Contact forces on a line: energy bounds for AAAABC with masses 1 : 6 : 2

Particles on a continuous line, at zero total momentum, have H = Σpᵢ²/2mᵢ − Σgᵢⱼ δ(xᵢ − xⱼ), with ħ = 1, masses m_A = 1, m_B = 6 and m_C = 2, and couplings g_AA = 1, g_AB = 4, g_AC = 2 and g_BC = 1. Like particles are bosons. Bound the bottom E of the spectrum of AAAABC, and test its stability.

Bounds given as decimals are rounded outwards (lower ones down, upper ones up), and decimal values of ε down. Percentages come from the printed numbers.

Pairs. If the kinetic energy is shared out as Σaᵢⱼpᵢⱼ², with pᵢⱼ conjugate to xᵢ − xⱼ, each attractive pair contributes at least −g²/4a. With μ the reduced mass, the naive a = 1/(10μ) drops the pairs' overall motion, and Hall and Post's a = (mᵢ + mⱼ)/(2μΣm) does not. Their optimized version also mixes spectators' momenta into each pᵢⱼ (particles are numbered alphabetically). Percentages are gaps to the best upper bound, relative to its size.
The attractive pairs AA, AB, AC and BC get a = (1/5, 7/60, 3/20, 1/15) and E ≥ 6 × (−5/4) + 4 × (−240/7) + 4 × (−20/3) − 15/4 = −14705/84 (188%), or a = (1/6, 49/144, 3/16, 2/9) and E ≥ 6 × (−3/2) + 4 × (−576/49) + 4 × (−16/3) − 9/8 ≥ −78.48 (29%). With p₁₂ = (p₁ − p₂)/2, p₁₅ = (p₁ − p₅)/2 − (37/102)(p₂ + p₃ + p₄) − (31/102)p₆, p₁₆ = (p₁ − p₆)/2 − (7/74)(p₂ + p₃ + p₄) − (2/37)p₅ and p₅₆ = (p₅ − p₆)/2 + (23/86)(p₁ + p₂ + p₃ + p₄), the shares can be a = (0.13042, 0.38665, 0.23129, 0.089883), rounded down, and E ≥ −72.96 (20%).

Orderings. Cut space into the orderings of the particles, and split each contact's g into shares y and y′ for the two orderings that meet there. In one ordering, give the particles numbers u that step up by y from left to right. Completing the squares |∂ᵢΨ + 2mᵢuᵢΨ|², with Σmu shifted to 0, absorbs those shares and leaves the energy ε = −2[Σmu² − (Σmu)²/Σm], so E ≥ min ε. One choice is y = g/2. Another is Barta's, 2mᵢuᵢ = −∂ᵢ ln ψ for ψ = exp(−Σκᵢⱼ|xᵢ − xⱼ|) with κ = μg, and then ε is ψ's local energy. Mirror images are counted together.
Here κ = 1/2 (AA), 24/7 (AB), 4/3 (AC) and 3/2 (BC).
ordering | ε for y = g/2 | 2mu from ψ | its ε
AAAABC | −142/3 | −263/42, −221/42, −179/42, −137/42, 171/14, 41/6 | −71.96
AAAACB | −82/3 | −263/42, −221/42, −179/42, −137/42, 23/6, 213/14 | −70.82
AAABAC | −1979/24 | −263/42, −221/42, −179/42, 75/14, 151/42, 41/6 | −5297/84
AAABCA | −239/6 | −263/42, −221/42, −179/42, 75/14, 25/6, 263/42 | −5785/84
AAACAB | −2147/24 | −263/42, −221/42, −179/42, 7/6, −25/42, 213/14 | −62.34
AAACBA | −179/6 | −263/42, −221/42, −179/42, 7/6, 117/14, 263/42 | −5737/84
AABAAC | −491/6 | −263/42, −221/42, −3/2, 109/42, 151/42, 41/6 | −55.15
AABACA | −697/8 | −263/42, −221/42, −3/2, 109/42, 25/6, 263/42 | −60.96
AABCAA | −34 | −263/42, −221/42, −3/2, 3/2, 221/42, 263/42 | −67.65
AACAAB | −173/2 | −263/42, −221/42, −3/2, −67/42, −25/42, 213/14 | −54.76
AACABA | −2147/24 | −263/42, −221/42, −3/2, −67/42, 117/14, 263/42 | −60.72
ABAAAC | −641/8 | −263/42, −117/14, 67/42, 109/42, 151/42, 41/6 | −4049/84
ABAACA | −256/3 | −263/42, −117/14, 67/42, 109/42, 25/6, 263/42 | −4537/84
ACAAAB | −1979/24 | −263/42, −25/6, −109/42, −67/42, −25/42, 213/14 | −48.06
BAAAAC | −232/3 | −213/14, 25/42, 67/42, 109/42, 151/42, 41/6 | −42.25
Halving is limited by AAACAB, where u = (0, 1/2, 1, 2, 3, 5) and E ≥ −2[673/4 − (77/2)²/12] = −2147/24 (47%). Barta's choice is limited by AAAABC, and gives E ≥ −71.96 (18%).

Best shares. Maximizing min ε, with y + y′ ≥ g at each contact, is a convex problem, whose solution is rounded here. The last column compares its multipliers with the orderings' probabilities in the best one-term trial state, each rounded so that they add up to 1.
ordering | y | ε | probability
AAAABC | 0.5, 0.5, 0.5, 2.358, 0.665 | −61.01 | 0.057 / 0.051
AAAACB | 0.5, 0.5, 0.5, 2.301, 0.335 | −61.00 | 0.025 / 0.024
AAABAC | 0.5, 0.5, 2.265, 1.642, −0.011 | −60.99 | 0.086 / 0.084
AAABCA | 0.5, 0.5, 2.37, 0.567, 2.011 | −61.01 | 0.110 / 0.104
AAACAB | 0.5, 0.5, 1.986, −0.301, 1.678 | −60.98 | 0.029 / 0.029
AAACBA | 0.5, 0.5, 2.203, 0.433, 2.322 | −61.01 | 0.078 / 0.077
AABAAC | 0.5, 2.189, 1.735, 0.5, 0.19 | −60.99 | 0.086 / 0.090
AABACA | 0.5, 2.274, 1.63, −0.112, 1.81 | −60.97 | 0.116 / 0.112
AABCAA | 0.5, 2.353, 0.5, 2.112, 0.5 | −60.99 | 0.120 / 0.112
AACAAB | 0.5, 1.752, 0.014, 0.5, 1.741 | −60.99 | 0.030 / 0.031
AACABA | 0.5, 1.902, −0.203, 1.647, 2.259 | −61.01 | 0.084 / 0.082
ABAAAC | 2.124, 1.811, 0.5, 0.5, 0.328 | −61.00 | 0.055 / 0.066
ABAACA | 2.194, 1.726, 0.5, 0.098, 1.672 | −61.01 | 0.078 / 0.082
ACAAAB | 1.566, 0.248, 0.5, 0.5, 1.806 | −61.01 | 0.027 / 0.031
BAAAAC | 1.876, 0.5, 0.5, 0.5, 0.434 | −60.99 | 0.019 / 0.025
So E ≥ −61.01, and with six decimals in y, E ≥ −61.00 (0.33%, 0.1 s).

Upper bounds. The state exp(−Σ c × gap between neighbours) is continuous if each rate c depends only on the two groups that the gap separates, and an ordering then has weight Π1/c, as does its mirror image.
Barta's ψ has c = 263/42 (A|AAABC), 213/14 (B|AAAAC), 41/6 (C|AAAAB), 242/21 (AA|AABC), 307/21 (AB|AAAC), 73/7 (AC|AAAB), 400/21 (BC|AAAA), 221/14 (AAA|ABC) and 547/42 (AAB|AAC), and the weighted mean of its unrounded ε gives E ≤ −60.22. Rates (6.1, 16, 7.6, 11, 15, 11, 18, 15, 14) give −60.50, and a sum of six such terms gives −60.80 (12 s).

Result. The same method bounds the fragments, whose energies are the break-up thresholds. For the whole cluster, −61.00 ≤ E ≤ −60.80. The thresholds obey E(AAABC) ≥ −41.15, E(AAAAB) ≥ −40.32, E(AAAB) + E(AC) ≥ −28.11 and E(AABC) + E(AA) ≥ −24.85, and the rest are no lower than the last, so AAAABC is stable by at least 19.